Ground state of 6 particles with the Coulomb repulsion 1/r on an oblate spheroid

6 identical classical particles lie on the spheroid ρ² + (z/0.25)² = 1 (ρ is the distance from the z axis). Each of the 15 pairs adds v = 1/r, with r the straight-line distance. Enclose the lowest energy E₀ over all configurations.

Bounds are rounded outwards (lower ones down, upper ones up). Gaps come from the printed bounds.

The tangent in r² at r = 1.55 gives v ≥ 0.96774 − 0.13427r² (rounded outwards). All points lie in a ball of squared radius 1, so Σ_pairs r² ≤ 36, and E₀ ≥ 9.68. A regular 6-gon at ρ = 1 has the distances 1, 1.732, 2. Unrounded, they give v = 1.000000, 0.5773503, 0.5000000, so E₀ ≤ 10.96411.

The best of 600 numerical descents (point group D6h), with its particles grouped by place on the meridian, and with distances and energies from the unrounded positions:
particles | ρ | z | azimuths φ (°) | nearest r | Σv within
6 | 1 | 0 | 0 60 120 180 240 300 | 1 | 10.964102
The total, verified and rounded up, gives E₀ ≤ 10.96411.

Let K(x, x′) = Σ_m K_m(s, s′) cos m(φ − φ′), s being the place on the meridian. If each K_m is a positive semidefinite form in a few functions of s, then Σ_ij K, with i = j included, is a sum of squares. Subtracting it and sharing the one-body terms among the pairs gives E₀ ≥ 15 min [v − 2K(x, x′) + W(x) + W(x′)] with W = −K(x, x)/5. With functions adapted to the trial configuration above, a semidefinite program picks K at sampled positions, and the minimum is then bounded rigorously on small cells that cover all positions. Its dual, the relaxed optimum, is a pair distribution that no configuration need have. The table gives its (uncertified) particle count and mean z. Gaps are relative to 6a|v′(a)| = 6.00, with a = 1.00 the median nearest distance.
functions for m = 0, 1, … | relaxed optimum | lower bound | gap | seconds
2 1 1 | 6 at ≈0 | 10.537 | 7.1% | 5.8
4 1 1 1 | 6 at ≈0 | 10.8688 | 1.6% | 5.6
5 3 2 1 1 | 6 at ≈0 | 10.96384 | 0.0045% | 6.4

A harmonic costs nothing on a thin ring where its own sum vanishes. On the trial's largest row, the unrounded angles give Σ_ij cos m(φ − φ′) = 0 for m = 1 to 4. Most of the best kernel's gap of 0.00027 is lost in passing from sampled positions to whole cells.

In all, 10.96384 ≤ E₀ ≤ 10.96411, a gap of 0.0045% against the tangent's 21%.